The ground-state spin of Fe₇ as a ring of 7

All 7 sites are Fe³⁺ (s = 5/2). H = Σ J Sᵢ·Sⱼ over 7 bonds (model values, cm⁻¹):
J = 10 on 1–2, 1–7, 2–3, 3–4, 4–5, 5–6, 6–7
Without diagonalizing, which total spin from 1/2 to 35/2 has the least energy E(S)? M is the total Sᶻ.

Bounds are rounded outwards (lower ones down, upper ones up). Differences and the percentage come from the printed bounds.

Lieb–Mattis fails on the loop 1–2–3–4–5–6–7–1, with its 7 antiferromagnetic bonds. A best collinear state turns 2, 4, 6 down and frustrates 1–7, for an energy −437.5 + 2×62.5 = −312.5 and |M| = 5/2.

S(A) sums the spins on the sites A, and a ⊗ b → c gives the sizes of two spins and of their sum. In a coupled state Sᵢ acts as gᵢS(A) (projection theorem), with g = 1 at first. Joining A to B adds the energy K times the product S(A)·S(B), where K = Σ J gᵢgⱼ over the bonds between them:
  Align S(1,3) to 5: g = 1/2.
  Align S(4,6) to 5: g = 1/2.
  S(1,3) with S₂, 5 ⊗ 5/2 → 5/2: product (8.75 − 30 − 8.75)/2 = −15, K = 2×10×(1/2) = 10, energy −150; g scales by (30 − 15)/8.75 = 12/7 and −5/7.
  S(4,6) with S₅, 5 ⊗ 5/2 → 5/2: product (8.75 − 30 − 8.75)/2 = −15, K = 2×10×(1/2) = 10, energy −150; g scales by (30 − 15)/8.75 = 12/7 and −5/7.
  S(1,2,3) with S(4,5,6), 5/2 ⊗ 5/2 → 3: product (12 − 8.75 − 8.75)/2 = −2.75, K = 10×(6/7)×(6/7) = 360/49, energy −990/49; g scales by 1/2 and 1/2.
  S(1…6) with S₇, 3 ⊗ 5/2 → 1/2: product (0.75 − 12 − 8.75)/2 = −10, K = 2×10×(3/7) = 60/7, energy −600/7.
So min E ≤ −2×150 − 990/49 − 600/7 = −19890/49, with S = 1/2. A matrix-product state certifies E(1/2) ≤ −470.8. Any sector with a lower bound above that is out.

Split H − 40M into solvable pieces, whose minima add up to a lower bound. M′ is a piece's own M:
  10 S₁·S₂ − 20M′ is least at 5/2 ⊗ 5/2 → 1: 10×(−7.75) − 20×1 = −97.5; likewise S₁·S₇, S₂·S₃, S₃·S₄, S₄·S₅, S₅·S₆ and S₆·S₇
The pieces' fields total 2×20 = 40 on every site. The sum is −7×97.5 = −682.5, so at M = S, E(S) ≥ −682.5 + 40S. That reaches −470.8 at S ≈ 5.29, and excludes S ≥ 11/2.

A moment bound minimizes ⟨H⟩ requiring only ⟨O†O⟩ ≥ 0 for spin polynomials O of a given degree (at degree 3, scalars and vectors on connected sites), and that S² acts as S(S+1) in the moments used. Optimality adds two facts about a sector's lowest state: ⟨[H, Sᵢ·Sⱼ×Sₖ]⟩ = 0, and ⟨[O, [H, O]]⟩ ≥ 0 for O = Σ c Sᵢ·Sⱼ. Certified bounds on E(S) (costs are for S = 1/2), with a dash where one wasn't run:
S | multiplets | degree 1 (3 moments, <0.1 s) ≥ | degree 2 (27, <0.1 s) ≥ | + optimality (27, <0.1 s) ≥ | + degree 3 (67, 0.2 s) ≥ | trial ≤
1/2 | 1050 | −549.81 | −474.40 | −474.22 | −472.10 | −470.80
3/2 | 1974 | −541.66 | −466.78 | −466.46 | −464.48 | −460.03
5/2 | 2666 | −528.09 | −453.73 | – | – | –
7/2 | 3060 | −509.08 | −435.28 | – | – | –
9/2 | 3150 | −484.64 | −410.95 | – | – | –
The spins not listed are already excluded.

Degree 1 removes none; degree 2 removes S = 3/2 to 9/2. E(1/2) is enclosed to 1.3 cm⁻¹ (0.28% of 470.8). So the ground state has S = 1/2, and not the collinear 5/2. The lowest level of another spin lies between −464.48 + 470.8 = 6.32 and −460.03 + 472.1 = 12.07 cm⁻¹ higher.

Uncertified, symmetrized ⟨Sᵢ·Sⱼ⟩ at S = 1/2 in the last relaxation (trial state in brackets), for one bond of each symmetry class: −6.74 (−6.73) on 1–2.